Do 5pσ and 5gσ cross in OLi¹⁰⁺?

An electron in ℝ³ has H = −½Δ − 8/r_A − 3/r_B in atomic units, with A and B fixed R apart. In ξ = (r_A+r_B)/R and η = (r_B−r_A)/R, the level 5pσ has axial angular momentum m = 0, 3 nodes in ξ and one node in η, and 5gσ has m = 0, no node in ξ and 4 nodes in η (the names are those of the united atom). Are their energies E(R) ever equal?

Bounds are rounded outwards (lower ones down, upper ones up). The column "apart by at least" and the percentage come from the printed bounds.

5pσ starts from charge 11's 5p as −121/50 − 3.098R². 4sσ and 5pσ never cross, so at large R they end at −2 (n = 4 on A) and −32/25 (n = 5 on A), 5pσ with parabolic numbers n₁ = 3, n₂ = 1. There it is about −32/25 − 3/R + 45/(8R²).
5gσ starts from charge 11's 5g as −121/50 − 0.06705R². 1sσ, 2pσ, 3dσ, 4fσ and 5gσ never cross, so at large R they end at −32 (n = 1 on A), −8 (n = 2 on A), −9/2 (n = 1 on B), −32/9 (n = 3 on A) and −2 (n = 4 on A), 5gσ with parabolic numbers n₁ = 0, n₂ = 3. There it is about −2 − 3/R − 27/(4R²).
These series put 5pσ lower at small R and 5gσ lower at large R.

With E = −2p²/R², 2r_Ar_B(H−E) is the sum of X = −∂(ξ²−1)∂ + p²(ξ²−1) − 11Rξ on ξ > 1 and Y = −∂(1−η²)∂ + p²(1−η²) − 5Rη on |η| < 1. 5pσ pairs X's fourth eigenvalue α with Y's second β, and 5gσ the lowest with the fifth. As α + β grows with p and vanishes at the level, a level is above a trial energy exactly when its α + β > 0 there. On Laguerre and Legendre series, X and Y are diagonal plus a sum of squares. Dropping the squares beyond a cut gives exact floors under α and β, and zeroing the coefficients beyond it gives ceilings.
At R = 0.5 and p = 0.555, 5pσ has α ≤ −2.63 and β ≤ 2.56, so α + β ≤ −0.07; 5gσ has α ≥ −19.95 and β ≥ 20.19, so α + β ≥ 0.24. So 5pσ < −2(0.555/0.5)² < 5gσ.
At R = 0.7 and p = 0.77, 5pσ has α ≥ −2.8 and β ≥ 2.9, so α + β ≥ 0.1; 5gσ has α ≤ −20.6 and β ≤ 20.4, so α + β ≤ −0.2. So 5gσ < −2(0.77/0.7)² < 5pσ.
Hence they cross between 0.5 and 0.7. At 0.7, cuts at N Laguerre and L Legendre terms give:
N | L | 5gσ | 5pσ | apart by at least | time
5 | 6 | [−2.49, −2.45] | [−3.18, −2.39] | overlap | 6 ms
6 | 6 | [−2.49, −2.45] | [−2.82, −2.39] | overlap | 5 ms
7 | 6 | [−2.49, −2.45] | [−2.55, −2.39] | overlap | 6 ms
8 | 6 | [−2.481, −2.453] | [−2.394, −2.393] | 0.059 | 5 ms

Bisecting [0.5, 0.7], with cuts that enclose each level to 1/30 of their difference before rounding:
R | 5pσ | 5gσ | lower | N, L (each the larger of the two levels')
0.6 | [−2.4381, −2.4379] | [−2.4449, −2.4448] | 5gσ | 9, 8
0.55 | [−2.460, −2.459] | [−2.442, −2.440] | 5pσ | 9, 7
0.58 | [−2.4469, −2.4467] | [−2.4433, −2.4431] | 5pσ | 9, 8
0.59 | [−2.4424, −2.4423] | [−2.4441, −2.4440] | 5gσ | 9, 8
0.585 | [−2.44457, −2.44456] | [−2.44362, −2.44361] | 5pσ | 9, 8
0.588 | [−2.44324, −2.44323] | [−2.44387, −2.44386] | 5gσ | 9, 8
0.586 | [−2.44413, −2.44412] | [−2.44370, −2.44369] | 5pσ | 9, 8
0.587 | [−2.44369, −2.44367] | [−2.44379, −2.44377] | 5gσ | 9, 8
A crossing lies in [0.586, 0.587], a range of 0.17%. The product RE falls as R grows, by the virial theorem, so the energy there is between 0.587×(−2.4437)/0.586 ≥ −2.4479 and 0.586×(−2.4441)/0.587 ≤ −2.4399, using long cuts for 5pσ's floor at 0.587 and its ceiling at 0.586.

There, uncertified, 5pσ has kinetic energy 2.18, ⟨ξ⟩ = 3.82 and ⟨η⟩ = −0.20 in its eigenfunctions of X and Y, and 5gσ has 2.49, 6.89 and −0.04, so the slopes differ by 0.31/0.586 ≈ 0.53. Both have m = 0, yet the non-crossing rule fails, because α is a further conserved quantity: about −2.71 for 5pσ and −20.3 for 5gσ.

Since RE falls, on a stretch [x, y] the difference 5pσ − 5gσ is at least (y × 5pσ's floor at y − x × 5gσ's ceiling at x)/y:
on [1.31, 1.5], (1.31×2.55 − 1.5×2.12)/1.5 ≥ 0.107;
on [1.17, 1.31], (1.17×2.52 − 1.31×2.17)/1.31 ≥ 0.0806;
on [1.07, 1.17], (1.07×2.5 − 1.17×2.22)/1.17 ≥ 0.0663;
on [0.988, 1.07], (0.988×2.49 − 1.07×2.25)/1.07 ≥ 0.0491;
on [0.924, 0.988], (0.924×2.48 − 0.988×2.28)/0.988 ≥ 0.0393;
on [0.873, 0.924], (0.873×2.47 − 0.924×2.3)/0.924 ≥ 0.0336;
on [0.832, 0.873], (0.832×2.46 − 0.873×2.32)/0.873 ≥ 0.0244;
on [0.7, 0.71], (0.7×2.454 − 0.71×2.389)/0.71 ≥ 0.0304.
With 5 more such stretches, not shown, that excludes a crossing from 0.7 to 1.5.